Counting the vibrational levels of ¹⁰⁹Ag⁺–²²Ne

Let ρ = r/(2.6 Å) > 0 be the scaled separation in ¹⁰⁹Ag⁺–²²Ne, and u = 1/ρ. Without rotation, in cm⁻¹,

H = −B d²/dρ² + V, B = 0.1363, V = −341u⁴ − 979u⁶ − 6u⁸ + 820u¹⁰.

B belongs to the reduced mass 18.3 daltons. V was fitted to counterpoise-corrected CCSD(T) energies in a diffuse triple-zeta basis from 2.3 to 6.4 Å (rms error 2% of the depth), so its coefficients are not the true long-range constants. The rounded numbers define H, whose continuum starts at 0.

Bound the number N of negative eigenvalues, and the scattering length of this model. All claims are about this model, not about experiment.

Bounds on the scattering length, and figures marked "at least" or "at most", are rounded outwards (lower ones down, upper ones up).

The substitution ψ(ρ) = ρφ(u) turns ⟨H⟩/B into ∫(φ′² + qφ²)du, where bound states have φ(0) = 0, and

q = V/(Bu⁴) ≈ −2502 − 7183u² − 44.02u⁴ + 6016u⁶.

The long tail is now a finite well, since q ≥ 0 beyond u ≈ 1.11367. Bargmann's bound is the integral of u|q| over that well, about 1551.48 + 2762.23 + 14 − 1779.48 = 2548.23, so N ≤ 2548.

The curve Au⁶ − Cu⁴ is solvable at zero energy, by u·exp(−√(A/B)u²/2) times Laguerre polynomials, and gains a level each time C/√(AB) passes 3, 7, 11, …. It lies under V for A = 780 and C = 1337, as 996 − 1759u² − 6u⁴ + 820u⁶ ≥ 0. Then C/√(AB) = 129.67, so N ≤ 32.

By Sturm's oscillation theorem, N is the number of nodes of the solution of φ″ = qφ that decays into the repulsive wall; it need not vanish at u = 0. Enclose q between staircases and integrate from a point beyond which q ≥ 0. The higher staircase, started with φ = 0, raises H and can only lose nodes. The lower one, started with φ′ = 0, can only gain them. On 5 steps of 0.23, with the phase 0.23√(−q) of each step in units of π:

u | q at most | phase | nodes so far | q at least | phase | nodes so far
1.15 to 0.92 | 1840 | – | 0 | −4970 | 5.16 | 5
0.92 to 0.69 | −4960 | 5.16 | 5 | −5550 | 5.45 | 11
0.69 to 0.46 | −3960 | 4.61 | 10 | −5290 | 5.32 | 16
0.46 to 0.23 | −2880 | 3.93 | 14 | −3970 | 4.61 | 21
0.23 to 0 | −2500 | 3.66 | 17 | −2890 | 3.94 | 24

These staircases give 17 ≤ N ≤ 24. Once the two counts agree, no level crosses zero between the staircases, and the scattering length −2.6φ′(0)/φ(0) Å lies between theirs. Starting from u = 1.3:

steps | N | scattering length (Å) | time
16 | 20 to 23 | no bound | 20 ms
64 | 21 to 22 | no bound | 70 ms
256 | 21 | [−1086, −179] | 10 ms
1024 | 21 | [−407, −279] | 60 ms
4096 | 21 | [−350, −318] | 200 ms
16384 | 21 | [−337.0, −329.2] | 900 ms
65536 | 21 | [−334.1, −332.0] | 3.5 s

So ¹⁰⁹Ag⁺–²²Ne has exactly 21 vibrational levels in this model. Bargmann's integral is 121 times that, and the solvable curve has 11 too many. The semiclassical count, the integer part of ∫√(−q)du/π + 1/4 = 21.882, is right. Gribakin and Flambaum's estimate of the length is −130.048 tan 21.3822564π = −335.39 Å, which is too low by at least 1.2 Å. Some other isotopes, with 65536 steps:

pair | B | semiclassical | N | scattering length (Å)
¹⁰⁷Ag⁺–²⁰Ne | 0.1481 | 21.00 | 21 | [18621, 25898]
¹⁰⁷Ag⁺–²¹Ne | 0.1421 | 21.44 | 21 | [26.05, 26.32]
¹⁰⁹Ag⁺–²¹Ne | 0.1417 | 21.47 | 21 | [13.82, 14.07]
¹⁰⁷Ag⁺–²²Ne | 0.1367 | 21.85 | 21 | [−255.2, −253.8]

Gaps and ratios use the printed bounds unless stated. Intermediate decimals and uncertified values are each rounded from full precision.